The order of the low levels of LiHe₂H⁶⁺ (line, R = 0.8 bohr)

Two electrons move in the continuum around fixed nuclei: Li, H, He(1) and He(2) lie on a line in that order, with spacing R, where R = 0.8. In atomic units Ĥ = h₁ + h₂ + 1/r₁₂, with h = −∇²/2 − 3/r_Li − 1/r_H − 2/r_He(1) − 2/r_He(2). Energies omit the nuclear repulsion, 2/0.8 + 3/0.8 + 4/0.8 + 2/1.6 + 6/1.6 + 6/2.4 = 18.75. The point group is C∞v, of whose rotations about the z axis only multiples of 45° are used to sort the states. Levels are numbered 1¹Σ⁺, 2¹Σ⁺, … in each sector. How much of their order can be proved?

Bounds are rounded outwards (lower ones down, upper ones up). Gaps come from the printed numbers.

The states of h below −2.09 are counted by the eigenvalues above 1 of its Birman–Schwinger kernel. Expanding that in 1540 Sturmians, with a bound on the rest, shows that eigenvalue number 18 is at most 0.968, so there are only 17: 7×σ + 4×π + δ. Gaussian orbitals |i⟩ approximate those, and 2×σ + 2×π more allow for correlation. Bounds on their residuals prove h ≥ Σ eᵢ|i⟩⟨i| − 2.09(1 − P), where P projects on all 23. These are the main ones used below, with their radius about the centre of charge, their mean inverse distance from each kind of centre (which shows where they sit) and their e:

orbital | √⟨r²⟩ | ⟨1/r_Li⟩ | ⟨1/r_H⟩ | ⟨1/r_He(1)⟩ | ⟨1/r_He(2)⟩ | e
1σ | 1.03 | 2.36 | 1.53 | 1.02 | 0.60 | −8.123
2σ | 1.04 | 1.17 | 1.05 | 1.92 | 1.37 | −7.330
3σ | 1.25 | 0.93 | 1.23 | 1.17 | 1.59 | −5.249
1π | 1.31 | 0.76 | 0.95 | 0.90 | 0.66 | −4.232
4σ | 1.6 | 0.78 | 0.85 | 1.21 | 0.84 | −3.552

Without repulsion a configuration has its bare energy, the sum of its e. A state with an electron outside P is only known to lie above −8.123 − 2.09 = −10.213, a ceiling on every bound from these orbitals. Bazley's projection restores part of the repulsion: by Cauchy–Schwarz, 1/r₁₂ is at least the operator that is (Q r₁₂ Q)⁻¹ on a set Q of configurations and 0 elsewhere, so that replacement lowers every level. Here Q holds all 529 products, and the true Ĥ in the same space gives upper bounds (20 s). Each gap is relative to the level's distance below the one-electron ion at −8.120.

level | leading configuration (uncertified) | its bare energy | lower | upper | gap
1¹Σ⁺ | (1σ)² 75% | −8.123 − 8.123 = −16.246 | −15.165 | −15.114 | 0.73%
1³Σ⁺ | 1σ 2σ 99% | −8.123 − 7.330 = −15.453 | −14.834 | −14.818 | 0.24%
2¹Σ⁺ | 1σ 2σ 72% | −8.123 − 7.330 = −15.453 | −14.253 | −14.071 | 3.1%
3¹Σ⁺ | (2σ)² 90% | −7.330 − 7.330 = −14.660 | −13.545 | −13.410 | 2.6%
2³Σ⁺ | 1σ 3σ 97% | −8.123 − 5.249 = −13.372 | −12.698 | −12.665 | 0.73%
4¹Σ⁺ | 1σ 3σ 87% | −8.123 − 5.249 = −13.372 | −12.508 | −12.377 | 3.1%
3³Σ⁺ | 2σ 3σ 98% | −7.330 − 5.249 = −12.579 | −11.838 | −11.789 | 1.3%
1³Π | 1σ 1π 97% | −8.123 − 4.232 = −12.355 | −11.672 | −11.651 | 0.59%
1¹Π | 1σ 1π 93% | −8.123 − 4.232 = −12.355 | −11.605 | −11.568 | 1.1%
5¹Σ⁺ | 2σ 3σ 88% | −7.330 − 5.249 = −12.579 | −11.563 | −11.385 | 5.5%
4³Σ⁺ | 1σ 4σ 89% | −8.123 − 3.552 = −11.675 | −11.067 | −11.030 | 1.3%

The same calculation puts every other level at −11.006 or above, so exactly 5·1 + 1·2 + 4·3 + 1·6 = 25 states lie lower, counting each level's spin and spatial degeneracy. The proved order is 1¹Σ⁺ < 1³Σ⁺ < 2¹Σ⁺ < 3¹Σ⁺ < 2³Σ⁺ < 4¹Σ⁺ < 3³Σ⁺ < 1³Π < 1¹Π < 5¹Σ⁺ < 4³Σ⁺. Repulsion puts 1¹Π below 5¹Σ⁺, although 1σ 1π starts 0.224 above 2σ 3σ.

Separate Temple–Lehmann bounds with correlated Gaussians narrow 1¹Σ⁺ to [−15.119812, −15.119136], 1³Σ⁺ to [−14.820133, −14.819990], 2¹Σ⁺ to [−14.0945, −14.0923], 3¹Σ⁺ to [−13.4315, −13.4278], 4¹Σ⁺ to [−12.409, −12.398] and 1³Π to [−11.65660, −11.65390].

Where one configuration makes up at least half of both a triplet and a singlet of the same symmetry, the best of these enclosures test Hund's rule. The means are those of the pure configuration in each spin:

configuration | levels | ⟨r₁₂⟩ | ⟨1/r₁₂⟩ | singlet − triplet | lower level
1σ 2σ | 1³Σ⁺, 2¹Σ⁺ | 1.74, 1.16 | 0.643, 1.32 | [0.725490, 0.727833] | triplet
1σ 3σ | 2³Σ⁺, 4¹Σ⁺ | 1.67, 1.57 | 0.728, 1.03 | [0.256, 0.300] | triplet
2σ 3σ | 3³Σ⁺, 5¹Σ⁺ | 1.58, 1.13 | 0.795, 1.26 | [0.226, 0.453] | triplet
1σ 1π | 1³Π, 1¹Π | 1.59, 1.47 | 0.737, 0.874 | [0.04890, 0.08860] | triplet